Quantum bond vibrations in a C₁₅H₁₃ skeleton with one six-membered ring and one seven-membered ring

In a Su–Schrieffer–Heeger model without Coulomb terms, 15 π electrons in all, each of spin ½, move on 15 carbon atoms, bonded along 1–2–3–4–5–6–7–8–9–10–11–12–6, 5–15–14–13–7. The one-electron matrix h has −t on each of the 16 bonds, and each t is the coordinate of its own untruncated oscillator, with the potential (t − 1)²/κ and the quantum ω. In units of an unstrained bond's hopping, κ = 1 and ω = 0.1. Enclose the ground energy E, counted from the free oscillators' zero-point energy.

Bounds are rounded outwards (lower ones down, upper ones up), and both terms of a bond's energy are rounded so as to lower it. The tables' gaps come from the printed numbers.

At t = 1, det(x + h) = (x − 1)(x² − x − 1)(x² − 2)(x¹⁰ + 2x⁹ − 10x⁸ − 21x⁷ + 28x⁶ + 66x⁵ − 17x⁴ − 64x³ − 8x² + 11x + 2). The occupied Hückel levels are −2.360, −1.828, −1.618, −1.414, −1.160, −1.000, −0.456, 0.193, the last singly, which before rounding give −19.477. A Lewis structure that doubles 2–3, 4–5, 6–12, 7–13, 8–9, 10–11, 14–15, at t = 2, gives E ≤ −7·3 = −21.

At any geometry the electrons' energy is at least −tr|X|, with X = h − μ, and tr|X| ≤ tr(A + XA⁻¹X)/2 for every matrix A > 0. That is quadratic in the t's, so H lies above a set of softened harmonic oscillators. For μ = 0 and a diagonal A, each atom adds −A/2. A bond gains −ct², with c the mean of 1/A on its two atoms, and its ground energy is −c/(1 − κc) + (ω/2)(√(1 − κc) − 1).
A = 2.5, as in McClelland's bound, gives E ≥ −15·1.25 − 16(0.6667 + 0.0113) = −29.598. Better, take A = 1.9 on the one atom with one bond, 2.4 on the eleven atoms with two bonds and 2.8 on the three atoms with three bonds:
one bond of type 1–2: c = 215/456, 1 − κc = 241/456, energy −0.8922 − 0.0137
eight bonds of type 2–2: c = 5/12, 1 − κc = 7/12, energy −0.7143 − 0.0119
five bonds of type 2–3: c = 65/168, 1 − κc = 103/168, energy −0.6311 − 0.0109
two bonds of type 3–3: c = 5/14, 1 − κc = 9/14, energy −0.5556 − 0.01
So E ≥ −(1·1.9 + 11·2.4 + 3·2.8)/2 − 1·0.9059 − 8·0.7262 − 5·0.642 − 2·0.5656 = −29.4067.

From above, relaxing the bonds to t = 1 + κp, with p the bond order, moves the levels to −3.69, −2.95, −2.67, −2.29, −1.82, −1.70, −0.97, 0.28, at an elastic cost of 6.253. From the unrounded levels, that determinant gives E ≤ −25.651, and mixing in states with one phonon and one electron–hole pair gives E ≤ −25.723 (0.2 s). The tables give upper minus lower bound relative to the upper bound's gain over Hückel, here 6.246. The choice A = |X|, with μ at the Fermi level, makes the inequality exact at one geometry, but here μ lies on the half-filled level, so |X| is singular. The first two rows are worked above, and the last bound is a separate certificate with a full matrix A.
A | E ≥ | gap
a number | −29.598 | 62%
by number of bonds | −29.4067 | 59%
optimized (0.1 s) | −26.239 | 8.3%

The optimized A leaves frequencies of 0.10, 0.27, 0.43, 0.44, 0.47, 0.50, 0.55, 0.61, 0.65, 0.67, 0.71, 0.73, 0.75, 0.76, 0.78, 0.79 times ω. Against the determinant it loses 0.588, 42% of that in the potential's minimum and 58% in zero-point energy, while the phonon admixture gains 0.072. Uncertified:
bonds | relaxed t | mean t in the lower bound
1–2 | 1.93 | 1.92
2–3 | 1.37 | 1.37
3–4 | 1.86 | 1.84
4–5 | 1.39 | 1.39
5–6 | 1.56 | 1.54
5–15 | 1.60 | 1.61
6–7 | 1.52 | 1.51
6–12 | 1.49 | 1.49
7–8 | 1.41 | 1.44
7–13 | 1.64 | 1.61
8–9 | 1.76 | 1.72
9–10 | 1.55 | 1.56
10–11 | 1.63 | 1.61
11–12 | 1.68 | 1.67
13–14 | 1.63 | 1.65
14–15 | 1.69 | 1.65

one change | range of relaxed t | E ≥, optimized A | E ≤ | gap
ω = 0.03 | as above | −25.998 | −25.674 | 5.2%
ω = 0.3 | as above | −26.870 | −25.843 | 16%
ω = 0.5 | as above | −27.433 | −25.943 | 23%
ω = 1 | as above | −28.699 | −26.142 | 38%
κ = 0.1 | 1.05 to 1.09 | −20.198 | −20.099 | 16%
κ = 0.2 | 1.09 to 1.17 | −20.877 | −20.720 | 13%
κ = 0.3 | 1.14 to 1.26 | −21.550 | −21.343 | 11%
κ = 1.2 | 1.41 to 2.12 | −27.592 | −26.984 | 8.1%
κ = 1.5 | 1.47 to 2.42 | −29.637 | −28.884 | 8.0%